Lattice gas on the breathing pyrochlore lattice, with V₁, V₂, V₃ and W

The infinite breathing pyrochlore lattice has sites (0,0,0), (2,2,0), (2,0,2), (0,2,2), repeated with periods (5,5,0), (5,0,5) and (0,5,5), with metric R² = x² + y² + z². Each site has an occupation n = 0 or 1, and H = Σ V nᵢnⱼ + Σ W nᵢnⱼnₖ, counting each pair once, with couplings labelled by symmetry class. W acts on every image of the equilateral triangle (−3,0,−3), (−3,−3,0), (0,0,0) (1 per site).

class | R² | example | pairs per site
1 | 8 | (0,0,0) to (2,2,0) | 3/2
2 | 18 | (−3,−3,0) to (0,0,0) | 3/2
3 | 38 | (0,0,0) to (5,−3,2) | 6

Bound the least energy per site E₀ at each density θ from 0 to 1/2, for (V₁, V₂, V₃, W) = (8, 3, 1, −1).

With spatial averages θ = ⟨n⟩, P = ⟨nᵢnⱼ⟩ and T = ⟨nᵢnⱼnₖ⟩, the energy per site is E = (3/2)V₁P₁ + (3/2)V₂P₂ + 6V₃P₃ + WT. An inequality that holds in every state of a small cluster can be averaged over all the cluster's symmetry images. That makes it a linear constraint on these moments in any configuration, periodic or not. Below, a, b, c, … are the values on a cluster's sites, in order, and brackets give the classes of their pairs. Coexisting domains of two structures attain the chord between their points (θ, E). Kanamori's method proves a chord to be E₀ by writing E minus the chord as a sum of nonnegative terms.

For (8, 3, 1, −1), E = 12P₁ + (9/2)P₂ + 6P₃ − T. A search of periodic cells suggests these structures, with moments (θ, P₁, P₂, P₃, T):
I: the empty lattice; (0, 0, 0, 0, 0); E = 0
II: particles only where x + z ≡ 4 mod 5 (4-site cell, space group R3m); (1/4, 0, 0, 0, 0); E = 0
III: particles only where x ≡ 0 mod 5 (4-site cell, space group Imm2); (1/2, 1/6, 1/6, 1/6, 0); E = 15/4

On the equilateral triangle a (−3,0,−3), b (−3,−3,0), c (0,0,0) [all pairs in class 2; abc in T], ⟨ab(1−c) + ac(1−b) + bc(1−a)⟩ = 3P₂ − 3T, so L₁ = P₂ − T ≥ 0.
Chord I–II is exact, as E = L₁ + 12P₁ + (7/2)P₂ + 6P₃ ≥ 0.
On the tetrahedron a (−3,−3,0), b (0,0,0), c (2,0,2), d (0,2,2) [bc, bd, cd in class 1; ab in 2; ac, ad in 3], the integer N = a+b+c+d has ⟨N⟩ = 4θ and ⟨N²⟩ = 4θ + 6P₁ + 2P₂ + 4P₃, so (N−1)(N−2) ≥ 0 gives L₂ = 1 − 4θ + 3P₁ + P₂ + 2P₃ ≥ 0.
On the regular tetrahedron a (0,0,0), b (2,2,0), c (2,0,2), d (0,2,2) [all pairs in class 1], N = a+b+c+d has ⟨N⟩ = 4θ and ⟨N²⟩ = 4θ + 12P₁, so (N−1)(N−2) ≥ 0 gives L₃ = 1 − 4θ + 6P₁ ≥ 0.
On the tetrahedron a (−3,0,−3), b (−3,−3,0), c (0,0,0), d (0,2,2) [cd in 1; ab, ac, bc in 2; ad, bd in 3; abc in T], L₄ = ⟨acd + abd + bcd(1−a) + (1−a)(1−b)(1−c)(1−d)⟩ = 1 − 4θ + P₁ + 3P₂ + 2P₃ − T ≥ 0.
On a (2,−3,−5), b (5,0,−5), c (2,−5,−3), d (0,−3,−3), e (−3,0,−3), f (7,0,−3), g (5,2,−3), k (2,5,−3), l (5,−5,0), m (−3,−3,0), o (7,−3,0), p (0,0,0), r (2,2,0), s (5,5,0), t (5,−3,2), u (2,0,2), v (2,−3,5), w (5,0,5), add these lines, whose means follow the arrows:
  −2(a + b + c + e + f + k + l + m + o + s + v + w) − 5(d + g + t) − 7(p + r + u) → −60θ
  3(pr + pu + ru) + ad + bg + cd + fg + lt + ot → 15P₁
  3(dp + gr + tu) + 2(de + dm + ep + gk + gs + kr + mp + rs + tv + tw + uv + uw) + em + ks + vw → 36P₂
  2(dr + du + gp + gu + pt + rt) + ae + af + ag + al + ap + bc + bd + bk + bo + br + cm + co + cp + ct + dl + er + fl + fr + fs + ft + go + kp + lu + lv + mu + ou + ow + pv + rw + su → 42P₃
  −(emp + krs + uvw) − 2(dep + dmp + gkr + grs + tuv + tuw) → −15T
Over 2¹⁸ states the least sum is −15, so L₅ = 5 − 20θ + 5P₁ + 12P₂ + 14P₃ − 5T ≥ 0.
On a cluster of 18 sites, optimized weights (not listed), checked on all 2¹⁸ states, give L₆ = 44 − 159θ + 81P₁ + 33P₂ + 99P₃ − 9T ≥ 0.
Chord II–III is not proved: E − (15θ − 4877/1296) = (371/216)L₂ + (15/16)L₃ + (125/216)L₄ + (17/216)L₅ + (1/324)L₆ ≥ 0 falls 17/1296 short, at moments (193/432, 85/648, 17/108, 17/144, 17/324) for which no structure was found.

A linear program at fixed θ also bounds E₀, starting from the range that the one-site moment leaves each term alone (Fréchet's inequalities). The table gives its bound at the θ of II and III as larger clusters are admitted, and the worst gap there, relative to the 7/4 by which III beats a random arrangement with the same θ, which has E = 11/2.

θ | 1/4 | 1/2 | gap
each term alone (Fréchet) | −1/4 | −1/2 | 243%
plus L on ≤ 3 sites | 0 | 0 | 214%
plus L on ≤ 4 sites | 0 | 11/3 | 4.8%
plus L on ≤ 18 sites | 0 | 15/4 | 0

The searches whose results were kept took 3 s.